The ground-state spin of Fe₈ as a sulfide-bridged singly bridged double cubane

Sites 1, 2, 3, 6, 7, 8 are Fe²⁺ (s = 2); sites 4, 5 are Fe³⁺ (s = 5/2). H = Σ J Sᵢ·Sⱼ over 13 bonds (model values, cm⁻¹):
J = 400 on 4–5
J = 250 on 1–4, 2–4, 3–4, 5–6, 5–7, 5–8
J = 100 on 1–2, 1–3, 2–3, 6–7, 6–8, 7–8
Without diagonalizing, which total spin from 0 to 17 has the least energy E(S)? M is the total Sᶻ.

Bounds, including those in the coupled state's steps, are rounded outwards (lower ones down, upper ones up). Differences and the percentage come from the printed bounds.

Lieb–Mattis fails on the loop 1–2–3–1, with its 3 antiferromagnetic bonds. A best collinear state turns 4, 6, 7, 8 down and frustrates 1–2, 1–3, 2–3, 6–7, 6–8, 7–8, for an energy −12400 + 2×2400 = −7600 and |M| = 0.

S(A) sums the spins on the sites A, and a ⊗ b → c gives the sizes of two spins and of their sum. In a coupled state Sᵢ acts as gᵢS(A) (projection theorem), with g = 1 at first. Joining A to B adds the energy K times the product S(A)·S(B), where K = Σ J gᵢgⱼ over the bonds between them:
  Align S(1,2,3,5) to 17/2: g = 4/17 for s = 2 and 5/17 for s = 5/2, inner bonds 3×100×4 = 1200.
  Align S(4,6,7,8) to 17/2: g = 4/17 for s = 2 and 5/17 for s = 5/2, inner bonds 3×100×4 = 1200.
  S(1,2,3,5) with S(4,6,7,8), 17/2 ⊗ 17/2 → 0: product (0 − 80.75 − 80.75)/2 = −80.75, K = 6×250×(4/17)×(5/17) + 400×(5/17)×(5/17) = 40000/289, energy < −11176.4.
So min E ≤ 2×1200 − 11176.4 = −8776.4, with S = 0. A matrix-product state certifies E(0) ≤ −8785.4. Any sector with a lower bound above that is out.

Split H − 450M into solvable pieces, whose minima add up to a lower bound. M′ is a piece's own M:
  25 S₄·S(1,5) is least at 5/2 ⊗ 9/2 → 2: 25×(−13.75) = −343.75; likewise S₄·S(2,5), S₄·S(3,5), S₅·S(4,6), S₅·S(4,7) and S₅·S(4,8)
  125 S₄·S(1,2,3,5) is least at 5/2 ⊗ 17/2 → 6: 125×(−23.75) = −2968.75; likewise S₅·S(4,6,7,8)
  50 S(1,2,3,4)² − 450M′ is least at spin 7/2: 50×15.75 − 450×(7/2) = −787.5; likewise S(5,6,7,8)²
Bonds in several pieces get their full J: 125 + 100 + 25 = 250 on 1–4; 2×125 + 6×25 = 400 on 4–5 (and bonds equivalent by symmetry). The pieces' fields total 450 on every site. Subtract the squares' s(s+1) terms, 2675. The sum is −6×343.75 − 2×2968.75 − 2×787.5 − 2675 = −12250, so at M = S, E(S) ≥ −12250 + 450S. That reaches −8785.4 at S ≈ 7.70, and excludes S ≥ 8.

A moment bound minimizes ⟨H⟩ requiring only ⟨O†O⟩ ≥ 0 for spin polynomials O of a given degree (at degree 3, scalars and vectors on connected sites), and that S² acts as S(S+1) in the moments used. Optimality adds two facts about a sector's lowest state: ⟨[H, Sᵢ·Sⱼ×Sₖ]⟩ = 0, and ⟨[O, [H, O]]⟩ ≥ 0 for O = Σ c Sᵢ·Sⱼ. Certified bounds on E(S) (costs are for S = 0), with a dash where one wasn't run:
S | multiplets | degree 1 (5 moments, <0.1 s) ≥ | degree 2 (37, <0.1 s) ≥ | + optimality (37, <0.1 s) ≥ | + degree 3 (111, 0.2 s) ≥ | trial ≤
0 | 1325 | −10768.6 | −8789.9 | −8789.9 | −8789.8 | −8785.4
1 | 3785 | −10729.0 | −8752.2 | −8752.2 | −8750.7 | −8747.9
2 | 5720 | −10648.9 | −8676.7 | – | – | –
3 | 6910 | −10526.1 | −8562.9 | – | – | –
4 | 7285 | −10357.2 | −8405.8 | – | – | –
5 | 6925 | −10136.9 | −8198.2 | – | – | –
6 | 6025 | −9857.6 | −7929.5 | – | – | –
7 | 4831 | −9508.1 | −7580.8 | – | – | –
The spins not listed are already excluded.

Degree 1 removes none; degree 2 removes S = 1 to 7. E(0) is enclosed to 4.4 cm⁻¹ (0.050% of 8785.4). So the ground state has S = 0, as the collinear state suggests. The lowest level of another spin lies between −8750.7 + 8785.4 = 34.7 and −8747.9 + 8789.8 = 41.9 cm⁻¹ higher.

Uncertified, symmetrized ⟨Sᵢ·Sⱼ⟩ at S = 0 in the last relaxation (trial state in brackets), for one bond of each symmetry class: 3.56 (4.00) on 1–2, −5.47 (−5.64) on 1–4, −6.81 (−6.80) on 4–5.